From density inequalities to an energy bound: Es¹⁶⁺

The einsteinium ion Es¹⁶⁺ has 83 electrons and a fixed nucleus, with H = Σᵢ(−½∇ᵢ² − 99/rᵢ) + W (continuum, nonrelativistic, atomic units), where W sums 1/rᵢⱼ over 3403 pairs. A state with density ρ has kinetic energy T ≥ K∫ρ^(5/3) with K = 2.235 (Lieb–Thirring, with Frank, Hundertmark, Jex and Nam's constant), and ⟨W⟩ ≥ D(ρ) − C∫ρ^(4/3) with C = 1.68 (Lieb–Oxford), where D is the Hartree energy. Use them to bound Es¹⁶⁺'s lowest energy E.

Bounds are rounded outwards (lower ones down, upper ones up). Gaps and percentages come from the printed numbers.

The Hartree–Fock determinant [Xe] 4f¹⁴ 5d¹⁰ 5f⁵ ⁶H° gives E ≤ −30470. It has T = 30471 against K∫ρ^(5/3) = 22695, and a repulsion 476 below its Hartree energy against the allowance C∫ρ^(4/3) = 1044 (ρ spherically averaged). So Lieb–Thirring gives away 7776, or 26% of T, and Lieb–Oxford 568.

Without W, Lieb–Thirring gives E ≥ −1.471 × 99² × 83^(1/3) ≥ −62890, where the exact shells give −99²(2/2 + 8/8 + 18/18 + 32/32 + 23/50) ≥ −43713. To keep W, use D(ρ) ≥ ∫Vρ − D(σ), which drops D(ρ − σ) ≥ 0. Here σ is a sum of Gaussians of charges q and radii a, with the potential V = Σq erf(r/a)/r. Then E ≥ 83μ − D(σ) + ∫min[Kρ^(5/3) − Cρ^(4/3) − (99/r − V + μ)ρ], minimized over ρ at each point. With (q, a) = (1.7, 0.008), (9.5, 0.038), (28.7, 0.12), (42.7, 0.36) and μ = −17, E ≥ −46069. That is still 2356 below the bare shells.

Instead, apply Lieb–Thirring only to a share ε of T, just to tame the concave term, and keep the rest exact. As f(ρ) = εKρ^(5/3) − Cρ^(4/3) ≥ −C²ρ/(4εK), that costs about εT + 83C²/(4εK) = 30471ε + 26.2/ε, which suggests ε ≈ 0.029. The full bound is best at ε = 0.029, which leaves 83 electrons in h = −0.4855∇² − 99/r + V − C²/(0.116K), a shift of about 10.9. Then (q, a) = (1.2, 0.0085), (4.9, 0.033), (14.1, 0.087), (33.5, 0.23), (29.2, 0.6) gives D(σ) ≤ 11014.26 (the unrounded sum of self-energies near 67.6, 290, 912, 1947, 567 and cross terms near 195, 218, 197, 65.9, 838, 797, 269, 2167, 766, 1718) and, per electron, the lower bounds 1s² −4412.59, 2s² −788.82, 2p⁶ −764.52, 3s² −217.63, 3p⁶ −205.78, 3d¹⁰ −183.74, 4s² −71.79, 4p⁶ −66.27, 4d¹⁰ −55.98, 4f¹⁴ −41.72, 5s² −31.85, 5p⁶ −29.61, 5d¹⁰ −25.62, 6s² −20.86, 5f³ −20.78, so E ≥ −20783.98 − 11014.26 ≥ −31799.

A better line under f is a tangent to its convex envelope g, taken at the local value of σ: f(ρ) ≥ g(σ) + g′(σ)(ρ − σ). For ε = 0.042, g = f above ρ = (C/(2εK))³ = 717, where the determinant has about 23 electrons. Now h = −0.479∇² − 99/r + V + g′(σ), with (q, a) = (0.14, 0.0044), (1.2, 0.01), (5.1, 0.035), (13.2, 0.088), (32.5, 0.22), (30.8, 0.58). The tables give its terms at a few radii (adding V's parts as rounded), and then its filled levels beside the unscreened ones.

r | σ | V | g′(σ)
0.01 | 105000 | 14 + 101 + 160 + 169 + 167 + 60 = 671 | 243
0.03 | 13900 | 5 + 40 + 132 + 163 + 166 + 60 = 566 | 36.6
0.1 | 1440 | 1 + 12 + 51 + 118 + 156 + 59 = 397 | −5.34
0.3 | 107 | 0.5 + 4.0 + 17.0 + 44.0 + 102.5 + 55.0 = 223.0 | −7.52
1 | 1.45 | 0.1 + 1.2 + 5.1 + 13.2 + 32.5 + 30.3 = 82.4 | −7.52

subshell | electrons | −99²/(1.916n²) | determinant's orbital energy | level ≥
1s | 2 | −5115 | −4338 | −4260.57
2s | 2 | −1279 | −780 | −769.78
2p | 6 | −1279 | −756 | −748.77
3s | 2 | −568 | −212 | −212.18
3p | 6 | −568 | −201 | −201.58
3d | 10 | −568 | −179 | −181.55
4s | 2 | −320 | −65.3 | −68.12
4p | 6 | −320 | −59.6 | −62.95
4d | 10 | −320 | −49.1 | −53.11
4f | 14 | −320 | −34.3 | −39.15
5s | 2 | −205 | −23.2 | −28.34
5p | 6 | −205 | −20.8 | −26.19
5d | 10 | −205 | −16.4 | −22.31
5f | 5 | −205 | −11.3 | −17.50

With D(σ) ≤ 11064.83 (the unrounded sum of self-energies near 1.78, 57.4, 296, 790, 1915, 653 and cross terms near 17.4, 22.8, 23.7, 23.3, 8.39, 190, 202, 200, 71.9, 802, 840, 305, 2043, 782, 1821) and ∫[σg′(σ) − g(σ)] ≤ 361.01, E ≥ −20120.22 − 11064.83 − 361.01 ≥ −31547. Other shares, with σ refitted, give:

ε | constant shift: E ≥ | tangent: E ≥ | gain
0.01 | −32922 | −32914 | 8
0.02 | −31921 | −31843 | 78
0.08 | −32935 | −31735 | 1200
0.2 | −37630 | −32744 | 4886

Evaluating each step in the determinant splits the gap (uncertified):

step | constant, ε = 0.029 | tangent, ε = 0.042
Lieb–Oxford | 568 | 568
Lieb–Thirring on εT | 226 | 327
replacing f by a line | 518 | 170
D(ρ − σ) | 2 | 2
the rest (orbital relaxation, mesh and rounding) | 15 | 10

The pointwise, constant and tangent bounds miss the determinant by 51%, 4.4% and 3.5% of its energy. In the last, Lieb–Oxford causes 53% of the gap. The bound −31547 closes 92% of the bare shells' gap. Onsager's smearing, which needs no share of T, gives the best bound, E ≥ −30931. The pointwise, constant and tangent bounds took 0.6, 1 and 8 seconds, but the constant one started from the σ of Onsager's bound, which took 6.